Seven impenetrable particles of unequal masses

Point particles of masses 1, 1, 1, 2, 2, 2 and 2 keep that order in a hard box of length 1. H = −Σ(1/mᵢ)∂ᵢ², and ψ vanishes at every contact, so this is a billiard in a 7-simplex. Bound its ground energy E, in units of π².

Bounds are rounded outwards (lower ones down, upper ones up). Percentages come from the printed bounds.

Equal masses m are free fermions with E = 140/m, and adding mass lowers E, so 70 ≤ E ≤ 140.

Let s₀, …, s₇ be the gaps. Their product φ is positive, and its local energy Hφ/φ, whose minimum is a lower bound (Barta), is 2/(s₀s₁) + 2/(s₁s₂) + 2/(s₂s₃) + 1/(s₃s₄) + 1/(s₄s₅) + 1/(s₅s₆) + 1/(s₆s₇). Apply AM–GM with the weights (8, 5, 7, 4, 5, 4, 6)/39. The resulting monomial is least at s = (8, 13, 12, 11, 9, 9, 10, 6)/78, so π²E ≥ 8×39³/(5⁵·6⁶·7⁷·8²⁴·9¹⁸·10¹⁵·11¹¹·12¹⁸·13¹³)^(1/39), or E ≥ 59.85.

Dropping the kinetic energy of every (k + 1)-th particle turns it into a wall that may stand anywhere. A block between walls costs e/length², and by Hölder the blocks together cost at least (Σ∛e)³. Unequal blocks are triangles and tetrahedra, certified by finite elements. Their e and all cube roots are rounded down.

k | frozen particles | blocks' masses and e | cost
1 | 1, 3, 5, 7 | (1) 1; (2) 1/2; (2) 1/2 | (1 + 0.793 + 0.793)³ ≥ 17.29
1 | 2, 4, 6 | (1) 1; (1) 1; (2) 1/2; (2) 1/2 | (1 + 1 + 0.793 + 0.793)³ ≥ 46.11
2 | 1, 4, 7 | (1, 1) 5; (2, 2) 5/2 | (1.709 + 1.357)³ ≥ 28.82
2 | 2, 5 | (1) 1; (1, 2) 3.643; (2, 2) 5/2 | (1 + 1.538 + 1.357)³ ≥ 59.09
2 | 3, 6 | (1, 1) 5; (2, 2) 5/2; (2) 1/2 | (1.709 + 1.357 + 0.793)³ ≥ 57.46
3 | 1, 5 | (1, 1, 2) 11.25; (2, 2) 5/2 | (2.240 + 1.357)³ ≥ 46.53
3 | 2, 6 | (1) 1; (1, 2, 2) 9.163; (2) 1/2 | (1 + 2.092 + 0.793)³ ≥ 58.63
3 | 3, 7 | (1, 1) 5; (2, 2, 2) 7 | (1.709 + 1.912)³ ≥ 47.47
3 | 4 | (1, 1, 1) 14; (2, 2, 2) 7 | (2.410 + 1.912)³ ≥ 80.73

Each particle moves in k of its k + 1 rows, so E ≥ 17.29 + 46.11 ≥ 63.40, E ≥ (28.82 + 59.09 + 57.46)/2 ≥ 72.68 and E ≥ (46.53 + 58.63 + 47.47 + 80.73)/3 ≥ 77.78. From above, try Πsᵃ, with a power a for each gap.

gap | adjacent Σ1/m | a | Σ(1/m)/(2a − 1) | mean s
s₀ | 1 | 5/4 | 2/3 | 3.5/29 = 0.121
s₁ | 1 + 1 = 2 | 3/2 | 1 | 4/29 = 0.138
s₂ | 1 + 1 = 2 | 3/2 | 1 | 4/29 = 0.138
s₃ | 1 + 1/2 = 3/2 | 3/2 | 3/4 | 4/29 = 0.138
s₄ | 1/2 + 1/2 = 1 | 5/4 | 2/3 | 3.5/29 = 0.121
s₅ | 1/2 + 1/2 = 1 | 5/4 | 2/3 | 3.5/29 = 0.121
s₆ | 1/2 + 1/2 = 1 | 5/4 | 2/3 | 3.5/29 = 0.121
s₇ | 1/2 | 1 | 1/2 | 3/29 = 0.103

With Σ(2a + 1) = 29 and the fourth column's sum, Dirichlet's integral gives π²E ≤ 28×27×(71/12)/4. A polynomial factor improves on it:

degree | terms | E ≤ | excess over 80.73 | time
0 | 1 | 113.4 | 40% | 6 ms
1 | 8 | 112.2 | 39% | 6 ms
2 | 36 | 103.6 | 28% | 8 ms
3 | 120 | 101.4 | 26% | 20 ms

So 80.73 ≤ E ≤ 101.4, where the lower bound is the cost of freezing particle 4, since each row is a bound by itself. The last trial state has the mean gaps (0.118, 0.149, 0.150, 0.137, 0.118, 0.117, 0.116, 0.094), which as rounded add up to 0.999.